How much do the electrons of Bk⁶⁰⁺ repel?

Bk⁶⁰⁺ (rubidium-like berkelium) has 37 electrons and a fixed nucleus, with H = Σᵢ(−½∇ᵢ² − 97/rᵢ) + W (continuum, nonrelativistic, atomic units), where W sums 1/rᵢⱼ over 666 pairs. Bound ⟨W⟩ and ⟨Σ1/rᵢ⟩ in an exact ground state, of energy E.

Bounds are rounded outwards (lower ones down, upper ones up). The gap and percentages come from the printed numbers.

The Hartree–Fock determinant [Kr] 4d ²D gives E ≤ −26186. So for any number t, a lower bound L on H + tW gives, in the ground state, t⟨W⟩ ≥ L − E ≥ L + 26186. Smearing the 37 electrons to Gaussians of width s lowers their repulsion, and their difference from a screening charge (charges q shaped like exp(−r²/a²)) has a positive Coulomb energy. Dropping that square gives Onsager's inequality W ≥ Σᵢu(rᵢ) − D, with u(r) = maxₛ[Σq erf(r/√(a² + s²))/r − 1/(√(2π)s)] and D = ΣΣqq′/√(π(a² + a′²)). That leaves independent electrons, whose lowest levels we add up. At t = 0, (q, a) = (1.6, 0.015), (5.9, 0.041), (17.2, 0.11), (12.2, 0.25) gives D ≤ 4491.84 (the unrounded sum of self-energies near 68.1, 339, 1073, 238 and cross terms near 244, 280, 87.9, 975, 321, 867). At a few radii, with one term for each Gaussian and the smeared electron's self-energy last, adding the terms as rounded:

r | best s | u(r) | screened charge 97 − ru
0.01 | 0.011 | 88 + 154 + 175 + 55 − 36 = 436 | 92.6
0.02 | 0.013 | 68 + 144 + 173 + 55 − 31 = 409 | 88.8
0.05 | 0.022 | 31.7 + 102.8 + 162.2 + 54.1 − 18.1 = 332.7 | 80.4
0.1 | 0.037 | 16.0 + 58.4 + 133.6 + 51.8 − 10.8 = 249.0 | 72.1
0.2 | 0.068 | 8.0 + 29.5 + 83.5 + 44.2 − 5.9 = 159.3 | 65.1
0.5 | 0.20 | 3.20 + 11.79 + 34.33 + 23.74 − 1.99 = 71.07 | 61.5

Lower bounds on the filled levels of −½∇² − 97/r + u are 1s² −4283.76, 2s² −863.77, 2p⁶ −843.51, 3s² −312.93, 3p⁶ −303.13, 3d¹⁰ −284.85, 4s² −155.15, 4p⁶ −150.57, 4d −142.33, so E ≥ −22005.31 − 4491.84 ≥ −26498. That gap, 312 or 1.2% of the upper bound's size, gets divided by t, so t can't be small, while a large t distorts the atom.

The ground state's kinetic energy is |E| (virial theorem), so rescaling it gives the sharper 2|E| − t⟨W⟩ ≤ 2√(|E||L|). As |E| − √(|E||L|) grows with |E| here, 26186 may stand for |E|. The table shows both versions.

t | L | ⟨W⟩, plain | ⟨W⟩, rescaled
−1 | −30874 | ≤ 4688 | ≤ 4496
−0.95 | −30640 | ≤ 4689 | ≤ 4505
−0.7 | −29495 | ≤ 4728 | ≤ 4587
−0.5 | −28607 | ≤ 4842 | ≤ 4735
−0.2 | −27322 | ≤ 5680 | ≤ 5620
0.2 | −25699 | ≥ 2435 | ≥ 2446
0.5 | −24551 | ≥ 3270 | ≥ 3322
0.7 | −23819 | ≥ 3381 | ≥ 3461
1 | −22774 | ≥ 3412 | ≥ 3531
1.5 | −21179 | ≥ 3338 | ≥ 3514
2 | −19818 | ≥ 3184 | ≥ 3405

At t = −1, the repulsion is gone, and L = −97²(2/2 + 8/8 + 18/18 + 9/32). Hence ⟨W⟩ ≤ 2(26186 − √(26186 × 30874))/(−1) ≤ 4496.

At t = 1, with u and D multiplied by 2, (q, a) = (1.8, 0.016), (6, 0.046), (17, 0.13), (12, 0.35) gives 2D ≤ 7417.45 (the unrounded sum of self-energies near 162, 624, 1774, 328 and cross terms near 500, 527, 139, 1669, 460, 1233) and, per electron, the lower bounds 1s² −3959.91, 2s² −623.98, 2p⁶ −589.63, 3s² −152.33, 3p⁶ −137.57, 3d¹⁰ −109.45, 4s² −52.57, 4p⁶ −47.15, 4d −37.54, so H + tW ≥ −15355.72 − 7417.45 ≥ −22774. Hence ⟨W⟩ ≥ 2(26186 − √(26186 × 22774))/1 ≥ 3531.

So 3531 ≤ ⟨W⟩ ≤ 4496, around the determinant's 4326. The width is 22% of that value and 3.1 times the energy gap, and rescaling removed 24% of the plain interval. The virial theorem also gives 97⟨Σ1/rᵢ⟩ = ⟨W⟩ + 2|E|, so ⟨Σ1/rᵢ⟩ is between (3531 + 52372)/97 ≥ 576.3 and (4496 + 52996)/97 ≤ 592.8. The determinant has 2 × 96.44 + 2 × 22.97 + 6 × 23.00 + 2 × 9.29 + 6 × 9.23 + 10 × 9.15 + 2 × 4.75 + 6 × 4.69 + 1 × 4.60 ≈ 584.5, subshell by subshell. The ratio of repulsion to nuclear attraction, ⟨W⟩/(⟨W⟩ + 2|E|), lies between 0.062 and 0.080.